Saturation field of competing exchange on a bond-depleted checkerboard lattice, J = (−1, 0.4, 1)

Spins 1/2 sit on an infinite checkerboard lattice with 1/6 of its bonds removed. Its 2D cell has four sites (A1 to A4), and A2(0,1) is A2 shifted by (0,1) cells. Each cell's ten bonds form three symmetry classes:
class 1, J₁ = −1: A1–A2(0,1), A1–A3(1,0), A2–A4(1,0), A3–A4(0,1) (making squares)
class 2, J₂ = 0.4: A1–A2, A1–A3, A2–A4, A3–A4 (making squares)
class 3, J₃ = 1: A1–A4, A2–A3 (making dimers)
H = Σ J Sᵢ·Sⱼ − h Σ Sᶻᵢ counts each bond once, with ħ = 1. Bound h*, the least h at which the fully polarized state is a ground state.

Bounds are rounded outwards (lower ones down, upper ones up), and a tiny safety margin can shift even round values. Gaps come from the printed bounds.

Let p₁, p₂, p₃ average the singlet projector Π = 1/4 − S·S by class, and n average ν = 1/2 − Sᶻ. A cell's energy exceeds the polarized state's by 4p₁ − 1.6 p₂ − 2p₃ + 4hn. Since 0 ≤ Πᵢⱼ ≤ νᵢ + νⱼ, and the antiferromagnetic couplings sum to 1.8 at A1, h* ≤ 1.8.

Give a magnon, or one flipped spin, the amplitudes u = 1, −1, 1, −1 on A1, A2, A3, A4, changing sign with each step along the second axis. A bond's Π is then (Δu)²/2, and by class Σ(Δu)² is 0, 2 × 2² = 8 and 2 × 2² = 8. So h* ≥ (0.4 × 8 + 8)/(2 × 4) = 7/5 = 1.4.

A search for compact bound states of two, three or four magnons found none that beats one magnon.

Spread the coefficients of 4p₁ − 1.6 p₂ − 2p₃ + 4hn over a cluster to make an operator W, perhaps with added terms whose weights cancel over equivalent places. If W ≥ 0, then summing its symmetry copies shows that no state lies below the polarized one, so h* ≤ h. Here is one of 12 clusters tried with tuned weights, the best trade-off of bound and simplicity in its size range:
I, a class-2 bond with four of its six neighbours: A1, A2, A3, A4, A1(0,−1), A2(0,1)
The table has the best h at which a search by Newton's method certified each, to 0.001, with the number of free weights in brackets.
cluster | sites | equal weights | tuned weights | added pair terms | added three-site terms | gap relative to 1.400 | seconds
I | 6 | 1.848 | 1.401 (4) | 1.401 (8) | 1.401 (13) | 0.071% | 0.4

At h = 1.41, number the sites of I from 1 to 6 and share out these weights evenly:
Π, class 1, total 4: 4 over 1–6, 2–5
Π, class 2, total −1.6: −0.4 over 1–2; −0.8 over 1–3, 2–4; −0.4 over 3–4
Π, class 3, total −2: −2 over 1–4, 2–3
ν, total 5.64: 2.84 over 1, 2; 2.8 over 3, 4; 0 over 5, 6
With 1 to 6 flipped spins, W's lowest levels are 0.0066, 0.16, 0.46, 0.90, 3.0, 5.6. Interval Cholesky factorization proves W ≥ 0.0066 outside the polarized state, where it vanishes, so h* ≤ 1.41. The table's 1.401 comes from a separate certificate at that h, with the weights tuned to seven decimals.

The best upper bound is the table's entry for I with tuned weights, whose certificate isn't printed. So 1.400 ≤ h* ≤ 1.401. The two sides are only 0.001 apart.